Bounds on the spread of a π₁ hole in 2-borylpyrrole

2-Borylpyrrole, C₄H₆BN, is the planar ring NH–C(BH₂)–CH–CH–CH, numbered 1 to 5 in that order, with B6 on C2. The ring atoms lie on a circle in the yz plane, with z pointing from its centre to N1 and numbers increasing from +z towards +y, and outside bonds are radial (120° angles within substituents). It has N1–C2 = 1.39, C2–C3 = 1.41, C3–C4 = 1.41, C4–C5 = 1.40, C5–N1 = 1.35, C2–B6 = 1.51, N–H = 1.01, B–H = 1.19 and C–H = 1.09 Å. Ĥ is the Coulomb Hamiltonian of 6 π electrons (36 more are frozen) in 6 orbitals: π₁² π₂² π₃² of Hartree–Fock (RHF) in cc-pVDZ, and the 3 virtual π combinations closest to the STO-3G space. Its rounded integrals define a finite-basis problem, not the continuum one. Energies are in eV, with totals counted from E(RHF) = −234.097 Eh. The Fock levels are π₁ −15.57 (48% on N1), π₂ −9.66 (35% on C3), π₃ −8.31 (38% on C2), π₄ 4.70 (53% on B6), π₅ 8.92 (34% each on C4 and C5) and π₆ 10.96 (36% on C2). Percentages are uncertified weights of orbitals on atoms and, below, of vectors in excitations i → a of the RHF determinant (only the largest are listed).

ψ is the lowest of 175 ¹A′ states (in Cs). An electron is suddenly removed from π₁. Bound the probability F(t) that the ion is left less than t above ψ, from k Lanczos steps on the normalized hole state. Their diagonal and off-diagonal elements a_k and b_k are fixed by its first 2k energy moments (ψ comes from an untimed, verified diagonalization). Bounds are rounded outwards. Widths are taken from the printed bounds; other table entries, intermediate steps and diagnostics use unrounded values.

The π₁ spin orbital has occupation 0.9913, and its hole spreads over 210 ²A″ states with mean a₁ = 15.770, against Koopmans' 15.57. The variance, b₁² = 3.935², is 11% π₁ π₂ → π₅, 10% π₂² → π₄ and 9.8% π₁ π₂ → π₄. By Cantelli, F(12) ≤ 3.935²/(3.935² + 3.770²) ≈ 0.522 and F(24) ≥ 8.230²/(3.935² + 8.230²) ≈ 0.813.

With a₂ = 23.941 and b₂ = 7.680, the orthonormal polynomials at t = 18 are p₁ = 2.230/3.935 = 0.5667 and p₂ = (−5.941×0.5667 − 3.935)/7.680 = −0.9508. So a line at 18 can hold at most 1/(1 + 0.5667² + 0.9508²) ≈ 0.450. It does so when the Lanczos matrix is extended to 3×3 with the diagonal element 18 − 7.680×0.5667/(−0.9508) ≈ 22.6, which gives the rounded weights 0.5159 at 12.8, 0.4494 at 18 and 0.0347 at 31.5. By the Chebyshev–Markov–Stieltjes inequalities, its weight below t, without and with that line, encloses the true one: F(18) is in [0.515, 0.966]. No gap is needed.

The chain goes on with (a, b) = (31.2, 11.3), (39.8, 11.8), …, and 32 steps take 2 ms. The table bounds F(t), and its last row the most that any cell of a fine partition of the energy axis can hold:
t | k = 1 | k = 2 | k = 4 | k = 8 | k = 16 | k = 32
12 | [0, 0.522] | [0, 0.349] | [0, 0.169] | [0, 0.094] | [0.001, 0.012] | [0.001, 0.002]
14 | [0, 0.832] | [0, 0.829] | [0.075, 0.743] | [0.222, 0.682] | [0.496, 0.607] | [0.570, 0.571]
15 | [0, 0.964] | [0.029, 0.923] | [0.323, 0.789] | [0.444, 0.719] | [0.552, 0.638] | [0.570, 0.571]
16 | [0.003, 1] | [0.192, 0.945] | [0.462, 0.833] | [0.530, 0.763] | [0.570, 0.703] | [0.600, 0.690]
17 | [0.088, 1] | [0.377, 0.956] | [0.537, 0.882] | [0.575, 0.827] | [0.597, 0.784] | [0.692, 0.700]
18 | [0.242, 1] | [0.515, 0.966] | [0.589, 0.931] | [0.610, 0.906] | [0.651, 0.858] | [0.695, 0.716]
20 | [0.535, 1] | [0.677, 0.982] | [0.697, 0.974] | [0.754, 0.962] | [0.803, 0.950] | [0.882, 0.920]
24 | [0.813, 1] | [0.821, 1] | [0.894, 0.989] | [0.921, 0.978] | [0.938, 0.970] | [0.950, 0.961]
any one line | ≤ 1 | ≤ 0.91 | ≤ 0.71 | ≤ 0.63 | ≤ 0.59 | ≤ 0.57

Diagonalization (uncertified) finds the main lines 0.57 at 13.15 (54% π₁ hole), 0.042 at 15.73 (39% π₂ π₃ → π₄), 0.080 at 16.04 (27% π₃² → π₄) and 0.18 at 18.60 (22% π₂² → π₄). The widest interval left, at t = 16, is 0.04 eV from the line at 16.04. By k = 32, at least 43% of the π₁ hole is provably outside its strongest line.

For each hole, the same bounds on F at a window's two ends bound the weight in it:
hole | occupation | a₁ | b₁ | k | heaviest Ritz line | window | weight in it
π₁ | 0.991 | 15.77 | 3.94 | 32 | 0.569 at 13.15 | 11 to 15 | [0.568, 0.569]
π₂ | 0.978 | 10.12 | 3.57 | 32 | 0.909 at 9.14 | 7 to 11 | [0.914, 0.915]
π₃ | 0.972 | 8.87 | 2.96 | 32 | 0.941 at 8.20 | 6 to 10 | [0.946, 0.947]